Adsorbed layer on the honeycomb lattice, with a hard core, V₂ and V₄

The infinite honeycomb lattice consists of the integer points (x, y) with x − y not divisible by 3, with metric R² = x² + xy + y². Each site has an occupation n = 0 or 1, and H = Σ V nᵢnⱼ, counting each pair once, with couplings labelled by symmetry class. No two particles may form a pair of class 1. The particles model adatoms on the threefold hollows of a close-packed layer, ignoring any lower symmetry of the substrate.

class | R² | example | pairs per site
1 | 1 | (1,0) to (0,1) | 3/2
2 | 3 | (2,0) to (0,1) | 3
4 | 7 | (−2,0) to (0,1) | 3

Bound the least energy per site E₀ at each coverage θ from 0 to close packing, for (V₂, V₄) = (5, −2), (4, 1) and (1, −1).

With spatial averages θ = ⟨n⟩ and P = ⟨nᵢnⱼ⟩, the energy per site is E = 3V₂P₂ + 3V₄P₄. An inequality that holds in every state of a small cluster can be averaged over all the cluster's symmetry images. That makes it a linear constraint on these moments in any configuration, periodic or not. Below, a, b, c, … are the values on a cluster's sites, in order, and brackets give the classes of their pairs. Coexisting domains of two structures attain the chord between their points (θ, E). Kanamori's method proves a chord to be E₀ by writing E minus the chord as a sum of nonnegative terms.

For (5, −2), E = 15P₂ − 6P₄. A search of periodic cells suggests these structures, with moments (θ, P₂, P₄):
I: the empty lattice; (0, 0, 0); E = 0
II: particles only where 4x − y ≡ 1, 8 mod 18 (12-site cell); (1/6, 0, 1/12); E = −1/2
III: particles only where 4x − y ≡ 1, 11 mod 12 (8-site cell); (1/4, 0, 1/12); E = −1/2
IV: particles only where x − y ≡ 1, 5 mod 9 (6-site cell); (1/3, 1/9, 2/9); E = 1/3
V: particles only where 2x − 5y ≡ 1, 2, 5, 13, 16, 17 mod 24 (16-site cell); (3/8, 1/6, 1/6); E = 3/2
VI: particles only where 7x − y ≡ 1, 4, 10, 14, 16, 20, 26, 29, 31, 35, 40, 44 mod 45 (30-site cell); (2/5, 2/9, 7/45); E = 12/5
VII: particles only where x − y ≡ 2 mod 3 (2-site cell); (1/2, 1/2, 0); E = 15/2

On the triangle a (1,0), b (3,1), c (0,2) [ac in class 2; ab, bc in 4], the integer N = a−b+c has ⟨N⟩ = θ and ⟨N²⟩ = 3θ + 2P₂ − 4P₄, so N(N−1) ≥ 0 gives L₁ = θ + P₂ − 2P₄ ≥ 0.
Chord I–II is exact, as E + 3θ = 3L₁ + 12P₂ ≥ 0.
On the 8-site cluster a (0,−1), b (1,−1), c (−1,0), d (1,0), e (2,0), f (−1,1), g (0,1), k (0,2), add these lines, whose means follow the arrows:
  6(e + k) − 2(a + b + c + d + f + g) → 0
  8(af + bc) + 3(be + fk) + 2(ad + bg + cg + df) → 30P₂
  −6(ae + bk + ck + ef) → −24P₄
  2(ag + bf + cd) − 6ek → 0, in a further class 3, with R² = 4
Over 52 allowed states the least sum is −2, so L₂ = 1 + 15P₂ − 12P₄ ≥ 0.
Chord II–III is exact, as E + 1/2 = (1/2)L₂ + (15/2)P₂ ≥ 0.
On the centred triangle a (1,−1), b (1,0), c (2,0), d (0,1) [ab, bc, bd excluded; ac, ad, cd in 2], N = a+b+c+d has ⟨N⟩ = 4θ and ⟨N²⟩ = 4θ + 6P₂, so (N−1)(N−2) ≥ 0 gives L₃ = 1 − 4θ + 3P₂ ≥ 0.
Chord III–IV is exact, as E − (10θ − 3) = (1/2)L₂ + (5/2)L₃ ≥ 0.
On a (2,−2), b (0,−1), c (1,−1), d (3,−1), e (−1,0), f (1,0), g (2,0), k (−1,1), l (0,1), m (2,1), o (0,2), add:
  −(d + m) − 2(b + k) − 3(c + l) − 4f → −16θ
  2bk + af + cg + df + fm + fo + gl − (ad + mo) → 6P₂
  cm + dl − 2(ae + bg + eo + gk) → −6P₄
  am + do − 2eg → 0, in a further class 5, with R² = 9
Over 250 allowed states the least sum is −6, so L₄ = 3 − 8θ + 3P₂ − 3P₄ ≥ 0.
Chord IV–V is exact, as E − (28θ − 9) = 3L₃ + 2L₄ ≥ 0.
On the parallelogram a (1,0), b (2,0), c (−1,1), d (0,1) [ab, ad, cd excluded; ac, bd in 2; bc in 4], N = a+b+c+d has ⟨N⟩ = 4θ and ⟨N²⟩ = 4θ + 4P₂ + 2P₄, so (N−1)(N−2) ≥ 0 gives L₅ = 1 − 4θ + 2P₂ + P₄ ≥ 0.
Chord V–VI is exact, as E − (36θ − 12) = 3L₄ + 3L₅ ≥ 0.
On (0,−1), (1,0), (2,0) [bc excluded; ab in 2; ac in 4], (b+c−a)(b+c−a−1) ≥ 0 gives L₆ = θ − P₂ − P₄ ≥ 0.
On a (2,−3), b (0,−2), c (2,−2), d (0,−1), e (1,−1), f (3,−1), g (4,−1), k (1,0), l (2,0), m (−1,1), o (0,1), p (2,1), r (3,1), s (−2,2), t (0,2), u (−1,3), add:
  −2k − 3(c + d + f + m + p + t) − 6(e + l + o) → −38θ
  4(cd + fp + mt) + 2(ae + be + gl + lr + os + ou) − 4(ab + cf + dm + gr + pt + su) → 0, in class 2
  −(af + bm + cg + ds + pu + rt) − 2(ak + bk + co + dl + ep + et + fo + gk + kr + ks + ku + lm) → −30P₄
  2(ag + bs + ru) − (ao + bl + er + eu + go + ls) → 0, in a further class 6, with R² = 12
Over 2,926 allowed states the least sum is −20, so L₇ = 10 − 19θ − 15P₄ ≥ 0.
Chord VI–VII is not proved: E − (51θ − 201/11) = (141/11)L₅ + (117/11)L₆ + (6/11)L₇ ≥ 0 falls 3/11 short, at moments (5/11, 4/11, 1/11) for which no structure was found.
Also 1/2 − θ = (1/2)L₅ + L₆ + (1/2)P₄, so VII is close-packed.

So at chemical potential μ the ground state has θ = 1/6 for −3 < μ < 0, θ = 1/4 for 0 < μ < 10, θ = 1/3 for 10 < μ < 28 and θ = 3/8 for 28 < μ < 36. This leaves out the structures next to an unproved chord. A linear program at fixed θ also bounds E₀, starting from the range that the one-site moment leaves each term alone (Fréchet's inequalities). The table gives its bound at the θ of II, III, IV, V, VI and VII as larger clusters are admitted, and the worst gap there, relative to |E| = 15/2 of VII.

θ | 1/6 | 1/4 | 1/3 | 3/8 | 2/5 | 1/2 | gap
each term alone (Fréchet) | −1 | −3/2 | −2 | −9/4 | −12/5 | −3 | 140%
plus L on ≤ 3 sites | −1/2 | −3/4 | −1 | −9/8 | −6/5 | −3/2 | 120%
plus L on ≤ 4 sites | −1/2 | −3/4 | 1/3 | 5/4 | 9/5 | 15/2 | 8.0%
plus L on ≤ 8 sites | −1/2 | −1/2 | 1/3 | 5/4 | 9/5 | 15/2 | 8.0%
plus L on ≤ 11 sites | −1/2 | −1/2 | 1/3 | 3/2 | 12/5 | 15/2 | 0
plus L on ≤ 16 sites | −1/2 | −1/2 | 1/3 | 3/2 | 12/5 | 15/2 | 0

For (4, 1), E = 12P₂ + 3P₄. The candidates are:
I: θ = 0, E = 0
VIII: particles only at (0,1), (2,1), with periods (2,2), (−2,4) (8-site 2×2 cell); (1/4, 0, 0); E = 0
V: θ = 3/8, E = 5/2
VI: θ = 2/5, E = 47/15
VII: θ = 1/2, E = 6

Chord I–VIII is exact, as E = 12P₂ + 3P₄ ≥ 0.
Chord VIII–V is exact, as E − (20θ − 5) = 2L₃ + 3L₅ ≥ 0.
Chord V–VI is exact, as E − ((76/3)θ − 7) = (2/3)L₄ + 5L₅ ≥ 0.
Chord VI–VII is not proved: E − ((86/3)θ − 277/33) = (79/11)L₅ + (26/11)L₆ + (4/33)L₇ ≥ 0 falls 2/33 short, at moments (5/11, 4/11, 1/11) for which no structure was found.
So θ = 1/4 for 0 < μ < 20 and θ = 3/8 for 20 < μ < 76/3. This leaves out the structures next to an unproved chord. At θ = 1/2 the linear program's bound, with Fréchet's inequalities always kept, drops from 6 to 4 without L₅ and 59/10 without L₆. No other single L matters there.

For (1, −1), E = 3P₂ − 3P₄. The candidates are:
I: θ = 0, E = 0
II: θ = 1/6, E = −1/4
IV: θ = 1/3, E = −1/3
VI: θ = 2/5, E = 1/5
VII: θ = 1/2, E = 3/2

Chord I–II is exact, as E + (3/2)θ = (3/2)L₁ + (3/2)P₂ ≥ 0.
Chord II–IV is exact, as E − (−(1/2)θ − 1/6) = (1/2)L₁ + (1/6)L₂ ≥ 0.
Chord IV–VI is exact, as E − (8θ − 3) = L₄ ≥ 0.
Chord VI–VII is not proved: E − (13θ − 56/11) = (36/11)L₅ + (39/11)L₆ + (2/11)L₇ ≥ 0 falls 1/11 short, at moments (5/11, 4/11, 1/11) for which no structure was found.
So θ = 1/6 for −3/2 < μ < −1/2 and θ = 1/3 for −1/2 < μ < 8. This leaves out the structures next to an unproved chord. At θ = 1/2 the linear program's bound drops from 3/2 to 1 without L₅ and 27/20 without L₆. No other single L matters there.

The searches whose results were kept took 0.4 s, with candidate clusters and inequalities already listed.